The C1–C2 spin correlation in tropone from energy bounds alone

Tropone, C₇H₆O, is the planar ring C(O)–CH–CH–CH–CH–CH–CH, numbered 1 to 7 in that order, with O8 on C1. The ring atoms lie on a circle in the yz plane, with z pointing from its centre to C1 and numbers increasing from +z towards +y, and outside bonds are radial. Its bonds, and their symmetric copies, are C1–C2 = 1.47, C2–C3 = 1.37, C3–C4 = 1.43, C4–C5 = 1.37, C1–O8 = 1.24 and C–H = 1.09 Å. Ĥ is the Coulomb Hamiltonian of 8 π electrons (48 more are frozen) in 8 orbitals: π₁² π₂² π₃² π₄² of Hartree–Fock (RHF) in cc-pVDZ, and the 4 virtual π combinations closest to the STO-3G space. Its rounded integrals define a finite-basis problem, not the continuum one. Energies are in mEh, with totals counted from E(RHF) = −343.411 Eh. The Fock levels are π₁ −544 (31% on C1), π₂ −470 (24% each on C4 and C5), π₃ −402 (27% each on C3 and C6), π₄ −313, π₅ 132 (23% each on C2 and C7), π₆ 164 (27% on C1), π₇ 397 (26% each on C4 and C5) and π₈ 412 (34% on C1). Percentages are uncertified weights of orbitals on atoms and, below, of vectors in excitations i → a of the RHF determinant (only the largest are listed).

ψ is the lowest of 900 ¹A₁ states (in C₂v), and A is the C1–C2 spin correlation, the scalar product of the π spins on the two atoms, averaged over its C₂v images. Operators are projected on these states. Atomic orbitals are the valence STO-3G functions, projected on the active orbitals and Löwdin-orthogonalized. Enclose ⟨A⟩ in ψ from the concavity of the lowest energy of Ĥ + λA, using a sharp floor under the second level and these trial states, found anew at each λ in fixed orbitals: configuration interaction truncated by excitation rank. Bounds are rounded outwards. Widths are taken from the printed bounds; other table entries, intermediate steps and diagnostics use unrounded values.

As exceptions, the worked example's bounds on ⟨A⟩, its δ, each λ* and ratios quoted in the text come from the printed numbers. The Ritz bound U is rounded up, and Temple's L down.

The RHF value is −0.0436. A's spectrum lies between A₋ = −0.5 and A₊ = 0.25. With ψ as a trial state, the lowest ¹A₁ level of Ĥ + λ(A + 0.04) obeys E₀(λ) ≤ E₀(0) + λ(⟨A⟩ + 0.04). So ⟨A⟩ is enclosed by a Ritz bound U ≥ E₀(0) and Temple's L = E − σ²/(β − E) ≤ E₀(±λ), where E and σ are a trial state's mean energy and spread. β is the second level (at λ = 0, 36% π₄ → π₆) rounded down, and is proved by an untimed Cholesky factorization after lifting the lowest state. λ is in mEh.

CISDT (289 functions) has U = −92.6. At λ = 500, L = −120.74 − 130.21²/(82 + 120.74) ≈ −204.4, so ⟨A⟩ ≥ −0.04 + (−204.4 + 92.6)/500 ≈ −0.27. At λ = −500, L = −104.44 − 116.06²/(144 + 104.44) ≈ −158.7, so ⟨A⟩ ≤ −0.04 + (−92.6 + 158.7)/500 ≈ 0.10.
λ | E | σ | β | L | ⟨A⟩
−2000 | −265.4 | 236 | 15 | −464.6 | ≤ 0.15
−1000 | −142.4 | 146 | 116 | −225.4 | ≤ 0.10
−500 | −104.4 | 116 | 144 | −158.7 | ≤ 0.10
−200 | −93.4 | 107 | 151 | −139.9 | ≤ 0.20
−100 | −92.3 | 105 | 151 | −138.1 | ≤ 0.42
0 | −92.7 | 106 | 149 | −138.9 | –
100 | −94.6 | 107 | 143 | −143.0 | ≥ −0.55
200 | −98.3 | 110 | 134 | −150.8 | ≥ −0.34
500 | −120.7 | 130 | 82 | −204.4 | ≥ −0.27
1000 | −198.6 | 191 | −51 | −445.7 | ≥ −0.40
2000 | −466.3 | 333 | −388 | −1883.8 | ≥ −0.94

Summed over excited states, the uncertified curvature −E₀″(0) is χ = 2×0.0734²/338 (39% π₄ → π₆) + 2×0.0983²/356 (23% π₂ → π₆) + 2×0.0795²/401 (23% π₁ → π₆) + 2×0.0425²/431 (38% π₃ → π₅) + … ≈ 0.000187. If the uncertainty δ = U − L(0) = 46.3 and χ stayed constant, ±λ would give a width of 2δ/λ + χλ, which is least, 0.26, at λ* = √(92.6/0.000187) ≈ 700. At the two best λ, though, E − L is 84 and 54. Of the actual 0.37, rounding aside, about 65% comes from the errors of L, 27% from curvature and the rest from the error of U. Upper bounds E cannot replace L: doing so at λ = ±10 would claim [−0.05207, −0.05047], and miss the true −0.05300.

For each trial space, trying round λ in a range set by λ*, the excitation gap and A's spread, and with the width in units of 0.00941, the distance from RHF's −0.04359 to the uncertified true −0.05300:
trial | dimension | ms each | δ | λ* | best λ tried | lower | upper | width
RHF | 1 | <0.1 | 510 | 2300 | 500, −1000 | A₋ | A₊ | 80
CISD | 81 | 0.8 | 50 | 730 | 500, −1000 | −0.28 | 0.11 | 41
CISDT | 289 | 5 | 46 | 700 | ±500 | −0.27 | 0.10 | 39
CISDTQ | 611 | 27 | 2.7 | 170 | ±200 | −0.090 | −0.020 | 7.4
CISDTQ5 | 819 | 71 | 2.1 | 150 | 100, −200 | −0.085 | −0.025 | 6.4
CISDTQ56 | 891 | 80 | 0.035 | 19 | ±20 | −0.0567 | −0.0493 | 0.79

From CISDT to CISDTQ56, δ shrinks 1300-fold and the width 50-fold. The RHF value, −0.04359, is first excluded by CISDTQ56, and that proves that correlation in this space lowers ⟨A⟩ by 0.0057 to 0.0132. ⟨A⟩ is negative, as CISDTQ is the first to prove.